Ground state of 24 particles with the Riesz repulsion 1/r² in a 2D harmonic trap

24 identical classical particles move in 2 dimensions, each with the energy U = ρ²/2 at distance ρ from the centre. Each of the 276 pairs adds v = 1/r², with r the straight-line distance. Enclose the lowest energy E₀ over all configurations.

Bounds are rounded outwards (lower ones down, upper ones up). Gaps come from the printed bounds.

The tangent in r² at r = 2.64 gives v ≥ 0.28696 − 0.020587r² (rounded outwards). As Σ_pairs r² ≤ 24 Σρ², each particle is left with U − 0.494088ρ² ≥ 0, and E₀ ≥ 79.2. A regular 24-gon at ρ = 2.63 has the distances 0.687, 1.361, 2.013, 2.63, 3.202, 3.719, 4.173, 4.555, 4.86, 5.081, 5.215, 5.26. Unrounded, they give v = 2.12, 0.540, 0.247, 0.145, 0.0975, 0.0723, 0.0574, 0.0482, 0.0423, 0.0387, 0.0368, 0.0361, with U = 3.4585, so E₀ ≤ 166.2.

The best of 600 numerical descents (one mirror line), with its particles grouped by ρ, and with distances and energies from the unrounded positions:
particles | ρ | azimuths φ (°) | nearest r | ΣU | Σv within
3 | 0.639 | 76 194 312 | 1.095 | 0.612 | 2.455
8 | 1.42 to 1.73 | 14 58 105 148 194 240 283 330 | 1.09 to 1.2 | 10.315 | 8.118
13 | 2.64 to 2.91 | 0 28 55 83 111 138 166 194 222 250 277 305 333 | 1.18 to 1.31 | 48.988 | 11.974
Pairs between rows add 10.925 (1 with 2), 5.497 (1 with 3), 20.945 (2 with 3). The total, verified and rounded up, gives E₀ ≤ 119.83.

Let K(x, x′) = Σ_m K_m(ρ, ρ′) cos m(φ − φ′). If each K_m is a positive semidefinite form in a few functions of ρ, then Σ_ij K, with i = j included, is a sum of squares. Subtracting it and sharing the one-body terms among the pairs gives E₀ ≥ 276 min [v − 2K(x, x′) + W(x) + W(x′)] with W = [U − K(x, x)]/23. With functions adapted to the trial configuration above, a semidefinite program picks K at sampled positions, and the minimum is then bounded rigorously on small cells, and far out by the growth of U. Its dual, the relaxed optimum, is a pair distribution that no configuration need have. The table gives its (uncertified) particle count and mean ρ in zones cut midway between the rows above. Gaps are relative to 24a|v′(a)| = 33.3, with a = 1.20 the median nearest distance.
functions for m = 0, 1, … | relaxed optimum | lower bound | gap | seconds
4 2 1 1 1 | 0.36 at 0.59, 18.52 at 1.56, 5.12 at 2.95 | 99.1 | 62% | 3.6
5 3 2 2 2 1 1 | 3.64 at 0.88, 7.58 at 1.56, 12.78 at 2.55 | 111.52 | 25% | 5.0
6 5 4 3 3 3 2 2 1 1 1 | 1.92 at 0.56, 9.75 at 1.53, 12.33 at 2.71 | 118.10 | 5.2% | 7.3
8 6 6 6 5 5 4 4 3 3 2 2 2 1 1 1 | 3.3 at 0.69, 8.32 at 1.66, 12.38 at 2.77 | 119.52 | 0.93% | 11
10 9 8 8 7 7 6 6 6 5 5 4 4 4 3 3 2 2 2 1 1 1 1 | 2.97 at 0.65, 8.48 at 1.63, 12.55 at 2.76 | 119.65 | 0.54% | 22

A harmonic costs nothing on a thin ring where its own sum vanishes. On the trial's largest row, the unrounded angles give Σ_ij cos m(φ − φ′) = 0.0008, 0.0009, 0.01, 2×10⁻⁷, 0.02, 4×10⁻⁵, 6×10⁻⁵, 0.06, 0.0003, 0.07, 0.03, 0.12, 168.13, 0.14 for m = 1 to 14. Of the best kernel's gap of 0.18 (with shares from unrounded values), 17% is the trial's Σ_ij K, led by m = 0 (6%) and m = 3 (3%). Passing from sampled positions to whole cells loses 48%, and the rest is pairs above the minimum.

The number n of particles with ρ < 2.1875 is 11 in the trial and 11.45 in the best kernel's relaxed optimum. Once n is fixed, pairs with two, one or no particles there can have separate minima. For n = 11 a new kernel gives 55 × 0.43072 + 143 × 0.43372 + 78 × 0.43543 ≥ 119.67. One more kernel is made for n = 0 to 10 together and one for n = 12 to 24 together (130 s in all), and each n takes the best bound from any kernel, the earlier ones included:
n | E, at least
0 to 8 | 119.98
9 | 119.87
10 | 119.76
11 to 12 | 119.67
13 | 119.72
14 | 119.76
15 | 119.81
16 to 24 | 119.86
Bounds above 119.83 rule out all but n = 10 to 15 for a ground state. In all, 119.67 ≤ E₀ ≤ 119.83, a gap of 0.48% against the tangent's 122%.